Hydrogen in a lens-shaped cavity

Hard paraboloids keep an electron to r + z < 6 and r − z < 6, with H = −½∇² − 1/r, in atomic units. Enclose E, the lowest level with L_z = 0, in the 3D continuum.

Bounds are rounded outwards (lower ones down, upper ones up), as are the least and greatest ratios before they are added. Gaps come from the printed numbers.

The cavity runs from z = −3 to 3, so the free atom gives E ≥ −0.5. The ball of radius 3 about the nucleus fits inside, so a local-energy bound in it gives E ≤ −0.4239. The ball of radius 6 contains the cavity, so a local-energy bound in it gives E ≥ −0.4993.

With ξ = r + z, η = r − z and ψ = f(ξ)g(η), r(H − ε)ψ/ψ = α(ξ) + β(η) − 1, where
  αf = −ξf″ − f′ − ½εξf,
  βg = −ηg″ − g′ − ½εηg.
For positive f and g that vanish at the wall, min α + min β ≥ 1 proves E ≥ ε, and max α + max β ≤ 1 proves E ≤ ε, since (H − ε)ψ/ψ then has one sign (Barta). Put ξ = 6t in f and η = 6t in g, with derivatives in t from now on. When a quotient's numerator and denominator are expanded in t^j(1 − t)^(n − j), it is a weighted mean of the ratios of their coefficients.

At ε = −0.6:
  15αf = −2.5t f″ − 2.5f′ + 27t f, and a finite α needs f″(1) = −f′(1),
  f = (1 − t)(9 − 18t + 18t² − 9t³ + 2t⁴) = 9 − 27t + 36t² − 27t³ + 11t⁴ − 2t⁵,
  α = (67.5 − 49.5t − 171t² + 361t³ − 243t⁴ + 54t⁵)/[15(9 − 18t + 18t² − 9t³ + 2t⁴)],
  with ratios 67.5/135 ≈ 0.5000, 288/405 ≈ 0.7111, 306/540 ≈ 0.5667, 226/405 ≈ 0.5580, 105.5/165 ≈ 0.6394, 19/30 ≈ 0.6333.
  6βg = −t g″ − g′ + 10.8t g, and a finite β needs g″(1) = −g′(1),
  g = (1 − t)(39 − 86t + 101t² − 68t³ + 26t⁴ − 4t⁵) = 39 − 125t + 187t² − 169t³ + 94t⁴ − 30t⁵ + 4t⁶,
  β = (125 − 201.8t − 30.8t² + 484.8t³ − 590.4t⁴ + 280.8t⁵ − 43.2t⁶)/[6(39 − 86t + 101t² − 68t³ + 26t⁴ − 4t⁵)],
  with ratios 125/234 ≈ 0.5342, 548.2/888 ≈ 0.6173, 835.2/1536 ≈ 0.5438, 843.6/1536 ≈ 0.5492, 536.2/918 ≈ 0.5841, 172.2/312 ≈ 0.5519, 24.4/48 ≈ 0.5083.
Since 0.500 + 0.508 > 1, E ≥ −0.6.

At ε = −0.3:
  6αf = −t f″ − f′ + 5.4t f,
  f = (1 − t)(6 − 9t + 8t² − 4t³ + t⁴) = 6 − 15t + 17t² − 12t³ + 5t⁴ − t⁵,
  α = (15 − 20.6t + 6.4t² + 18.2t³ − 21.6t⁴ + 5.4t⁵)/[6(6 − 9t + 8t² − 4t³ + t⁴)],
  with ratios 15/36 ≈ 0.417, 54.4/126 ≈ 0.432, 74/192 ≈ 0.385, 63.8/156 ≈ 0.409, 26.6/66 ≈ 0.403, 2.8/12 ≈ 0.233.
  βg = −(1/6)t g″ − (1/6)g′ + 0.9t g,
  g = (1 − t)(6 − 8t + 5t² − t³) = 6 − 14t + 13t² − 6t³ + t⁴,
  β = (7/3 − (14/15)t − (68/15)t² + 4.5t³ − 0.9t⁴)/(6 − 8t + 5t² − t³),
  with ratios (7/3)/6 ≈ 0.389, 8.4/16 ≈ 0.525, (20/3)/17 ≈ 0.392, (59/30)/9 ≈ 0.219, (7/15)/2 ≈ 0.233.
Since 0.44 + 0.53 < 1, E ≤ −0.3.

Polynomials fitted to flatten α and β do better, and are checked exactly. Numerical solutions guide the fits and each ε. The ranges are taken at ε ≈ E, and gaps are relative to the free level's binding 1/2. Degrees 2, 3 and 4 gave no enclosure.
degree | range of α | range of β | lower | upper | relative gap | seconds
6 | 0.0046 | 0.0046 | −0.481 | −0.469 | 0.024 | 0.2
8 | 5.8e-5 | 5.8e-5 | −0.47326 | −0.47312 | 2.8e-4 | 0.2
11 | 3.2e-8 | 3.2e-8 | −0.473183870 | −0.473183799 | 1.4e-7 | 0.2
α and β approach the separation constants 0.5000 and 0.5000 (uncertified).

Varying the limit on r + z:
limit on r + z | lower | upper
4.2 | −0.42401 | −0.42400
5.4 | −0.46408 | −0.46407
6 | −0.47319 | −0.47318
8.4 | −0.48537 | −0.48536